Casimir bounds for Cr₁₁ as an 11-site fragment of the body-centred cubic lattice

All 11 sites are Cr³⁺ (s = 3/2). H = Σ J Sᵢ·Sⱼ over 14 bonds (model values, cm⁻¹):
J = 4 on 1–3, 1–4, 2–3, 2–4, 3–5, 3–6, 5–7, 5–8, 6–7, 6–8, 7–9, 7–10, 9–11, 10–11
Bound E₀, the lowest of its 4,194,304 energies, by splitting H into solvable pieces.

Bounds are rounded outwards (lower ones down, upper ones up). Gaps, the slack and its shares come from the printed numbers.

If H is a sum of pieces, E₀ is at least the sum of their lowest eigenvalues. S(A) sums the spins on the sites A, so S(A)² = Σ s(s+1) + 2Σ Sᵢ·Sⱼ. Two such spins of sizes a and b, coupled to c (written a ⊗ b → c), have S(A)·S(B) = [c(c+1) − a(a+1) − b(b+1)]/2. Images are under the 16 symmetries generated by (5 6), (9 10), (1 2) and (1 9)(2 10)(3 7)(4 11).

Minimizing each bond, E₀ ≥ −14×4×(3/2)×(3/2 + 1) = −210. That would need S₃·S(1,2,5,6) = −4×3.75 = −15, below its minimum −10.5.

A star is a site with some of its neighbours. A linear program shares the couplings among stars:
  4 S₃·S(1,2,5,6) ≥ −4×(3/2)×(6 + 1) = −42; likewise S₇·S(5,6,9,10)
  4 S₄·S(1,2) ≥ −4×(3/2)×(3 + 1) = −24; likewise S₁₁·S(9,10)
  4 S₈·S(5,6) ≥ −4×(3/2)×(3 + 1) = −24
So E₀ ≥ −2×42 − 2×24 − 24 = −156. Bicliques such as S(5,6)·S(3,7,8) gain nothing.

Any state's mean energy bounds E₀ from above. A collinear state with 3, 4, 7, 8, 11 down satisfies every bond and gives −14×9 = −126. In a coupled state Sᵢ acts as gᵢS(A) (projection theorem), with g = 1 at first. Joining A to B adds the energy K times the product S(A)·S(B), where K = Σ J gᵢgⱼ over the bonds between them:
  Align S(1,2) to 3: g = 1/2.
  Align S(3,8) to 3: g = 1/2.
  Align S(5,6) to 3: g = 1/2.
  Align S(9,10) to 3: g = 1/2.
  S(1,2) with S₄, 3 ⊗ 3/2 → 3/2: product (3.75 − 12 − 3.75)/2 = −6, K = 2×4×(1/2) = 4, energy −24; g scales by (12 − 6)/3.75 = 8/5 and −3/5.
  S(1,2,4) with S(5,6), 3/2 ⊗ 3 → 9/2: product (24.75 − 3.75 − 12)/2 = 4.5, K = 0, energy 0; g scales by (3.75 + 4.5)/24.75 = 1/3 and 2/3.
  S(9,10) with S₁₁, 3 ⊗ 3/2 → 3/2: product (3.75 − 12 − 3.75)/2 = −6, K = 2×4×(1/2) = 4, energy −24; g scales by (12 − 6)/3.75 = 8/5 and −3/5.
  S(1,2,4,5,6) with S(3,8), 9/2 ⊗ 3 → 3/2: product (3.75 − 24.75 − 12)/2 = −16.5, K = 2×4×(4/15)×(1/2) + 4×4×(1/3)×(1/2) = 56/15, energy −61.6; g scales by (24.75 − 16.5)/3.75 = 11/5 and −6/5.
  S(1…6,8) with S(9,10,11), 3/2 ⊗ 3/2 → 3: product (12 − 3.75 − 3.75)/2 = 2.25, K = 0, energy 0; g scales by 1/2 and 1/2.
  S(1…6,8,9,10,11) with S₇, 3 ⊗ 3/2 → 3/2: product (3.75 − 12 − 3.75)/2 = −6, K = 2×4×(11/30) + 2×4×(2/5) = 92/15, energy −36.8.
So E₀ ≤ −2×24 − 61.6 − 36.8 = −146.4, with S = 3/2.

method | certified E₀ | relative gap to −150.93
14 bonds | ≥ −210.00 | 39%
+ 37 stars | ≥ −156.00 | 3.4%
+ 6 bicliques | ≥ −156.00 | 3.4%
+ mixtures of S(A)², S(B)², S(A)·S(B) on pairs, ≤ 6 connected sites, stars or bicliques (<0.1 s) | ≥ −156.00 | 3.4%
SDP, ⟨O†O⟩ ≥ 0 for O linear in the spins (18 moments, <0.1 s) | ≥ −210.01 | 39%
SDP, O quadratic (326 moments, 0.2 s) | ≥ −151.30 | 0.25%
collinear | ≤ −126.00 | 17%
coupled | ≤ −146.40 | 3.0%
matrix-product state (80 multiplets kept, S = 3/2, 0.9 s) | ≤ −150.93 | 0

Uncertified ⟨Sᵢ·Sⱼ⟩, averaged over images, in the matrix-product state (coupled state in brackets): −2.59 (−2.30) on 1–3, −2.95 (−3.00) on 1–4, −2.46 (−2.48) on 3–5, −2.86 (−2.75) on 5–8. The last split's slack, −150.93 + 156 = 5.07, divides among its pieces by how far their means in that state (from unrounded correlations) exceed their minima:
piece | mean | minimum | share with images
4 S₃·S(1,2,5,6) | −40.4 | −42 | 63%
4 S₈·S(5,6) | −22.88 | −24 | 22%
4 S₄·S(1,2) | −23.63 | −24 | 15%